Bounds from closed walks for the mass-imbalanced Hubbard model on a chain with four-rings and three sites per cell at n = 1

Spin-½ electrons move on an infinite one-dimensional lattice with sites A, B and C in each cell. Each cell's bonds, with the far end's cell offset in brackets, are of three types:
  α: A–B
  β: A–C, B–C(1)
  γ: A–A(1), B–B(1)
Coordination numbers are 4 for A and B, and 2 for C.

  H = Σ_bonds [−t↑ T↑_ij − t↓ T↓_ij] + Σ_sites U d_i,

with T↑_ij = c†_i↑ c_j↑ + h.c., T↓_ij = c†_i↓ c_j↓ + h.c., n_i = n_i↑ + n_i↓ and d_i = n_i↑ n_i↓. Here t↑ = 1, t↓ = 0.4 and U = 2. There is n = 1 electron per site, with any magnetization, and e is the ground-state energy per site. What do closed walks prove about e and ⟨d⟩?

Bounds are rounded outwards (lower ones down, upper ones up). Gaps come from the printed bounds, as does the percentage after “at least”, which is rounded down.

The Langer–Mattis bound. The lattice is bipartite, so averaging over particle–hole conjugation makes every ⟨n_iσ⟩ = ½. Then b_iσ = (2n_i,−σ − 1)c_iσ has {b, b†} = 1 and ⟨{c, b†}⟩ = 0, so c and b obey Pauli's principle as two orbitals would. Since d = (c†b + b†c)/4 + n_σ/2, H is quadratic in them apart from U/4 per site, and a level ε of the spin-up hopping matrix gives the block [[ε, 5/14], [5/14, 0]] for spin up and 0.4 times that for spin down, with U shared in the ratio of the hoppings. Filling the negative levels gives
  e ≥ 0.5 − avg √(0.49ε² + 0.25),
where avg is the mean over that matrix's spectrum. The Fermi sea of the mean hopping in a staggered magnetic field ±Δ has ⟨d_i⟩ = ¼ − m_i², m_i being its staggered shift of ⟨n_i↑⟩. With |U|m² ≥ 2Δm − Δ²/|U|,
  e ≤ 0.5 + Δ²/2 − avg √(0.49ε² + Δ²).

At wave number k the levels solve ε³ + (4 cos k)ε² − (1 − 2 cos 2k)ε − 2 cos k = 0. Let w count the walks of j steps to each site. Then Σw², averaged over the start, is M_2j = avg ε^2j.
  From A (and likewise B), by j:
    1: 1 on A(−1), B, C, A(1). Σw² = 4.
    2: 4 on A; 3 on B(−1); 2 on B(1), C(1); 1 on A(−2), C(−1), A(2). Σw² = 36.
    3: 11 on B; 9 on A(−1), A(1); 7 on C; 5 on B(−2); 3 on B(2), C(2); 1 on A(−3), C(−2), A(3). Σw² = 378.
    4: 36 on A; 32 on B(−1); 26 on B(1); 20 on C(1); 16 on A(−2), A(2); 14 on C(−1); 7 on B(−3); 4 on B(3), C(3); 1 on A(−4), C(−3), A(4). Σw² = 4188.
    5: 114 on B; 98 on A(−1), A(1); 69 on B(−2); 68 on C; 50 on B(2); 42 on C(2); 25 on A(−3), A(3); 23 on C(−2); 9 on B(−4); 5 on B(4), C(4); 1 on A(−5), C(−4), A(5). Σw² = 47766.
    6: 378 on A; 349 on B(−1); 304 on B(1); 215 on A(−2), A(2); 212 on C(1); 167 on C(−1); 126 on B(−3); 85 on B(3); 75 on C(3); 36 on A(−4), A(4); 34 on C(−3); 11 on B(−5); 6 on B(5), C(5); 1 on A(−6), C(−5), A(6). Σw² = 555054.
  From C, by j:
    1: 1 on B(−1), A. Σw² = 2.
    2: 2 on A(−1), B, C; 1 on B(−2), A(1). Σw² = 14.
    3: 7 on B(−1), A; 3 on A(−2), C(−1), B(1), C(1); 1 on B(−3), A(2). Σw² = 136.
    4: 20 on A(−1), B; 14 on B(−2), C, A(1); 4 on A(−3), C(−2), B(2), C(2); 1 on B(−4), A(3). Σw² = 1454.
    5: 68 on B(−1), A; 42 on A(−2), B(1); 34 on C(−1), C(1); 23 on B(−3), A(2); 5 on A(−4), C(−3), B(3), C(3); 1 on B(−5), A(4). Σw² = 16248.
    6: 212 on A(−1), B; 167 on B(−2), A(1); 136 on C; 75 on A(−3), B(2); 65 on C(−2), C(2); 34 on B(−4), A(3); 6 on A(−5), C(−4), B(4), C(4); 1 on B(−6), A(5). Σw² = 186320.
So M_2 = (2 × 4 + 2)/3 = 10/3, M_4 = (2 × 36 + 14)/3 = 86/3, M_6 = (2 × 378 + 136)/3 = 892/3, M_8 = (2 × 4188 + 1454)/3 = 9830/3, M_10 = 37260 and M_12 = 1296428/3.

In x = ε², the square root has negative even derivatives and positive odd ones. So Gauss's quadrature overestimates its mean, and Radau's, with an extra node at x = 0, underestimates it.
  One Gauss node, at M_2: e ≥ 0.5 − √(0.49 × 10/3 + 0.25) ≥ −0.8724.
  One Radau node, at M_4/M_2 = 8.6 with weight M_2²/M_4 = 50/129, and Δ = 0.7: 0.5 + 0.245 − (79/129) × 0.7 − (50/129)√(0.49 × 8.6 + 0.49) gives e ≤ −0.5243.
More nodes are zeros of the orthogonal polynomials P_(j+1) = εP_j − a_j P_(j−1), with a_j = 10/3, 79/15, 1143/395, 26805/10033, ≈4.0117, ≈2.4540. Numbers marked ≈ are rounded from exact fractions, which the later steps use. An equation with ≈ has rounded coefficients, and the nodes solve the exact one. Each sum is of weight × square root, and its bound is certified from unrounded values.
  Gauss, to M_6: 79x² − 908x + 762 = 0 at 0.91149 and 10.58218; 0.74957 × 0.83464 + 0.25043 × 2.33137 ≈ 1.20947, so e ≥ −0.7095.
  Radau, to M_8, Δ = 0.67: 127x² − 1799x + 4143 = 0 at 2.894328 and 11.271026; 0.431330 × 0.670000 + 0.367228 × 1.366426 + 0.201442 × 2.443707 ≈ 1.283046, so e ≤ −0.5585.
  Gauss, to M_10: x³ − 18.177x² + 78.732x − 38.695 ≈ 0 at 0.56220, 5.85065 and 11.76423; 0.65459 × 0.72490 + 0.18570 × 1.76545 + 0.15971 × 2.45244 ≈ 1.19404, so e ≥ −0.6941.
  Radau, to M_12, Δ = 0.63: x³ − 20.631x² + 113.49x − 118.75 ≈ 0 at 1.36067, 7.27622 and 11.99415; 0.29078 × 0.63000 + 0.41854 × 1.03132 + 0.15317 × 1.99054 + 0.13751 × 2.50480 ≈ 1.26417, so e ≤ −0.5657.
Walks of 16 steps give −0.6910 ≤ e ≤ −0.5672, and of 24 steps give −0.6897 ≤ e ≤ −0.5676, and of 32 steps give −0.6896 ≤ e ≤ −0.5677, in <0.1 s. By Radau's rule the lower formula is at most −0.6894.

Anderson's bound instead spreads one cell of H − μN over equivalent terms of an operator h on the sites A0 B0 A1 B1 C1 A2, numbered from 1, and takes its lowest level over all particle numbers. Sites are named by position, so B1 is site B of cell 1. The best weights, at μ = 1, round to
  h = −0.16 T↓_12 − 0.24 T↓_34 − 0.31 T↓_25 − 0.49 T↓_35 − 0.39 T↓_13 − 0.17 T↓_24 − 0.24 T↓_36 − 0.42 T↑_12 − 0.58 T↑_34 − 0.76 T↑_25 − 1.24 T↑_35 − 0.99 T↑_13 − 0.43 T↑_24 − 0.58 T↑_36 + 0.01 d_1 + 0.9 d_2 + 3.04 d_3 − 0.02 d_4 + 0.07 d_6 + 2 d_5 − 0.45 n_2 − 1.52 n_3 + 0.01 n_4 − 0.04 n_6 − n_5.
With 0, 1, 2, … electrons the lowest levels are about 0.00, −3.03, −4.26, −4.84, −5.06, −5.131, −5.130, −5.128, −5.06, −4.84, −4.26, −3.04, 0.00. The proved minimum gives e ≥ [−5.1311 + 1 × 3]/3 ≥ −0.7104. A separate certificate, not shown, has less rounded coefficients, and its own minimum over all particle numbers gives −0.7099.
Below, U varies, and the best bounds' gap is relative to |upper bound|.
U | Langer–Mattis | cluster | upper bound | gap
0.5 | −0.9106 | −0.9717 | −0.8872 | 2.6%
1 | −0.8220 | −0.8730 | −0.7664 | 7.3%
2 | −0.6896 | −0.7099 | −0.5677 | 21%
4 | −0.5193 | −0.4952 | −0.3574 | 39%
8 | −0.3392 | −0.2882 | −0.1964 | 47%
The cluster is better at U = 4 and 8. At large U the two formulas tend to −(49/15)/|U| and −(49/30)/|U|.

At U = 2, a matrix-product state of bond dimension 100 improves the upper bound to −0.6174, so at least 40% of the gap between the two 32-step bounds lies on the upper side. Thus −0.6896 ≤ e ≤ −0.6174. The lower bound comes from walks of 32 steps, by a separate certificate that is not shown. Since e is concave in U with slope ⟨d⟩, the chord to U = 4 gives ⟨d⟩ ≥ (−0.4952 + 0.6174)/2 ≥ 0.061, and that to U = 0.5 gives ⟨d⟩ ≤ (−0.6174 + 0.9106)/1.5 ≤ 0.196. Uncertified, the lower formula's slope is 0.111, and the best trial state has 0.143.